Temple's inequality by Wick ordering in two dimensions

(a) A particle in two dimensions has H = −∇² + V with V = x⁴/10 + y⁴/4 − x²y/5 + xy²/2 + x² + 4y² (ħ²/2m = 1). E₀ is its lowest energy. Enclose E₀ from the mean and variance of H in a Gaussian.
(b) As in (a), with V = x⁴/10 + y⁴/4 − x²y/5 + xy²/2 + 4x² + 4y².

Bounds are rounded outwards (lower ones down, upper ones up), and energy variances are rounded up. Gaps and percentages come from the rounded numbers as printed.

(a) The ground state is unchanged by every reversal of coordinates that keeps V; let E₁ be the next such level. With V₀ = x² + 49y²/16,
  V − V₀ = (1/10)(x² − 5y²/4 − y)² + (3/32)(y² − 4y/3 − 1/3)² + (1/4)(xy + y)² + (29/60)(y − 5/58)² − 13/928
V₀'s first such excited state is the one that grows as x times its Gaussian, at 1 + 7/4 + 2 = 19/4, so E₁ ≥ 19/4 − 13/928 > 47/10 = ρ. If E₁ ≥ ρ, then (H − E₀)(H − ρ) ≥ 0, so a state of mean energy η < ρ and variance σ² gives Temple's bounds η − σ²/(ρ − η) ≤ E₀ ≤ η.

If a Gaussian φ² gives x the variance α, the Wick powers :x²: = x² − α, :x³: = x³ − 3αx and :x⁴: = x⁴ − 6αx² + 3α² are orthogonal, with ⟨(:xⁿ:)²⟩ = n!αⁿ. Mixed powers are their products. In them, the constant term of Hφ/φ is η and the rest gives σ².

Take φ = e^(−x²/2 − y²), with variances (1/2, 1/4). Then
  Hφ/φ = x⁴/10 + y⁴/4 − x²y/5 + xy²/2 + 3
    = (1/10):x⁴: + (1/4):y⁴: − (1/5):x²y: + (1/2):xy²: + (3/10):x²: + (3/8):y²: + (1/8):x: − (1/10):y: + 999/320
  σ² = (1/10)²(3/2) + (1/4)²(3/32) + (1/5)²(1/8) + (1/2)²(1/16) + (3/10)²(1/2) + (3/8)²(1/8) + (1/8)²(1/2) + (1/10)²(1/4) ≤ 0.115
with 39% of that from :x²:. So η = 999/320 and E₀ ≥ 999/320 − 0.115/(47/10 − 999/320) > 3.049.

So 3.049 ≤ E₀ ≤ 3.122, a gap of 2.4% of the zero-point energy. Numerically (uncertified) E₀ ≈ 3.1049. On the same scale the lower bound misses it by 1.8%, and the upper by 0.55%.

(b) With V₀ = 4x² + 81y²/25,
  V − V₀ = (1/10)(x² − 5y²/4 − y)² + (3/32)(y² − 4y/3 + 4/75)² + (1/4)(xy + y)² + (7/30)(y + 1/35)² − 2/4375
V₀'s first such excited state is the one that grows as y times its Gaussian, at 2 + 9/5 + 18/5 = 37/5, so E₁ ≥ 37/5 − 2/4375 > 73/10 = ρ.

Take φ = e^(−x² − y²), with variances (1/4, 1/4). Then
  Hφ/φ = x⁴/10 + y⁴/4 − x²y/5 + xy²/2 + 4
    = (1/10):x⁴: + (1/4):y⁴: − (1/5):x²y: + (1/2):xy²: + (3/20):x²: + (3/8):y²: + (1/8):x: − (1/20):y: + 1301/320
  σ² = (1/10)²(3/32) + (1/4)²(3/32) + (1/5)²(1/32) + (1/2)²(1/32) + (3/20)²(1/8) + (3/8)²(1/8) + (1/8)²(1/4) + (1/20)²(1/4) ≤ 0.0408
with 43% of that from :y²:. So η = 1301/320 and E₀ ≥ 1301/320 − 0.0408/(73/10 − 1301/320) > 4.0530.

Take φ = e^(−x² − 21y²/20), with variances (1/4, 5/21). Then
  Hφ/φ = x⁴/10 + y⁴/4 − x²y/5 + xy²/2 − 41y²/100 + 41/10
    = (1/10):x⁴: + (1/4):y⁴: − (1/5):x²y: + (1/2):xy²: + (3/20):x²: − (37/700):y²: + (5/42):x: − (1/20):y: + 31859/7840
  σ² = (1/10)²(3/32) + (1/4)²(5000/64827) + (1/5)²(5/168) + (1/2)²(25/882) + (3/20)²(1/8) + (37/700)²(50/441) + (5/42)²(1/4) + (1/20)²(5/21) ≤ 0.0214
with 33% of that from :xy²:. So η = 31859/7840 and E₀ ≥ 31859/7840 − 0.0214/(73/10 − 31859/7840) > 4.0570.

So 4.0570 ≤ E₀ ≤ 4.0637, a gap of 0.16% of the zero-point energy. Numerically (uncertified) E₀ ≈ 4.06129. On the same scale the lower bounds 4.0530 and 4.0570 miss it by 0.20% and 0.11%, and the upper bounds 4.0657 and 4.0637 by 0.11% and 0.059%.